Ground-state bootstrap of a double well coupled to a harmonic mode

On the whole of ℝ², with ħ = 1, H = 0.25p_x² + 0.5p_y² + V and
  V = 0.5(x² − 1)² + (y − x²/2)².
Bound the ground energy E₀ on both sides.

Bounds, including derived ones, are rounded outwards (lower ones down, upper ones up). Widths, growth factors and percentages come from the printed numbers, and keep two significant digits.

Expanded, V = 0.75x⁴ − x²y − x² + y² + 0.5. The ground state is invariant under x → −x. The partial derivatives of V are
  V_x = 3x³ − 2xy − 2x
  V_y = −x² + 2y
Stationarity, ⟨[H, O]⟩ = 0, gives
  O = xp_x: ⟨p_x²⟩ = 6⟨x⁴⟩ − 4⟨x²y⟩ − 4⟨x²⟩
  O = yp_y: ⟨p_y²⟩ = −⟨x²y⟩ + 2⟨y²⟩
  O = p_y: −⟨x²⟩ + 2⟨y⟩ = 0
So E₀ = ⟨ε⟩, with ε = 2.25x⁴ − 2.5x²y − 2x² + 2y² + 0.5.

Every state has ⟨O†O⟩ ≥ 0, and the ground state also has ⟨O†[H, O]⟩ ≥ 0, as O cannot lower its energy. For O = ∂_x + W, with a polynomial W, these are ⟨P⟩ ≥ 0 and ⟨N⟩ ≥ 0, where
  P = 2xV_x + W² − W_x, N = ½V_xx − 2WV_x + 0.25W_x² + 0.5W_y², and likewise in the other variables, with their own ⟨p²⟩ from above as the first term of P.

From below:
  O = ∂_x + 0.5x: P₁ = 6x⁴ − 4x²y − 3.75x² − 0.5
  O = ∂_y + 1.4y − 0.7x²: P₂ = 0.49x⁴ − 2.96x²y + 3.96y² − 1.4
  ε − 0.25P₁ − 0.5P₂ = 0.505x⁴ − 0.02x²y − 1.0625x² + 0.02y² + 1.325
This equals 0.74 + vᵀGv, where the positive pivots of G's Gaussian elimination show that it is a sum of squares:
  v = (y, x², 1), G = [0.02, −0.01, 0; −0.01, 0.505, −0.53125; 0, −0.53125, 0.585], pivots ≈ 0.020, 0.50, 0.021
Hence E₀ ≥ 0.74.

Give weight 1 to x and weight 2 to y and each momentum. Both conditions, for all O up to a total weight, and stationarity, for products of two such O, form a semidefinite program in the moments. Its least and greatest ⟨H⟩ bound E₀, and its duals are checked exactly. The width between the bounds is relative to the zero-point energy, E₀ − min V ≈ 1.19.

constraints | free moments | lower | upper | width | seconds
⟨V⟩ with position moments only | 5 | 0 | none | — | 0.009
weight 2, without ⟨O†[H, O]⟩ ≥ 0 | 4 | 0.767 | none | — | 0.01
weight 2 (6 operators) | 4 | 0.767 | 1.364 | 0.50 | 0.02
weight 3 (10 operators) | 8 | 1.171 | 1.301 | 0.11 | 0.03
weight 4 (20 operators) | 13 | 1.187696 | 1.18871 | 8.5×10⁻⁴ | 0.06
weight 5 (30 operators) | 22 | 1.1877909 | 1.1877969 | 5.0×10⁻⁶ | 0.1
weight 6 (50 operators) | 29 | 1.18779337 | 1.18779339 | 1.7×10⁻⁸ | 0.4

Trial states give E₀ ≤ 1.225 (Hartree product) and E₀ ≤ 1.18779338 (44 oscillator states a variable). The bootstrap's upper bound passes the first at weight 4.

With constraints left out at weight 4, each bound's distance from the opposite end of the best interval, [1.18779337, 1.18779338], grows by the factor in brackets:

restriction | lower | upper
momenta appear in no product | 1.167 (×210) | 1.364 (×190)
no product of two momenta | 1.1857 (×21) | 1.214 (×29)
⟨O†O⟩ only without momenta | 0.665 (×5400) | 1.251 (×69)
⟨O†[H, O]⟩ ≥ 0 only to weight 3, stationarity kept | 1.1829 (×50) | 1.300 (×120)
no O of weight 4 acts on y | 1.18709 (×7.2) | 1.231 (×47)

The same constraints bound other means. The further columns are uncertified.

mean of | certified at weight 4 | a loose optimum at weight 2, without ⟨O†[H, O]⟩ ≥ 0 | Hartree product state
y | [0.26498, 0.26558] | 0.53 | 0.24
x² | [0.5299, 0.5312] | 1.056 | 0.48
y² | [0.45578, 0.45618] | 0.63 | 0.41
x²y² | [0.30606, 0.30702] | not fixed | 0.20
x⁴ | [0.6217, 0.6238] | 1.115 | 0.51
p_x² | [0.7100, 0.7144] | 0.24 | 0.69

The loose optimum has ⟨x⁴⟩/⟨x²⟩² = 1.00, as if |x| took a single value, while the true ratio is in [2.203, 2.222]. The covariance of x² and y² is in [0.0637, 0.0656], so they are correlated. A Gaussian with variances 0.37 and 0.35, centred at (0, 0.18), gives E₀ ≤ 1.2799, above the best upper bound by 7.7% of the zero-point energy.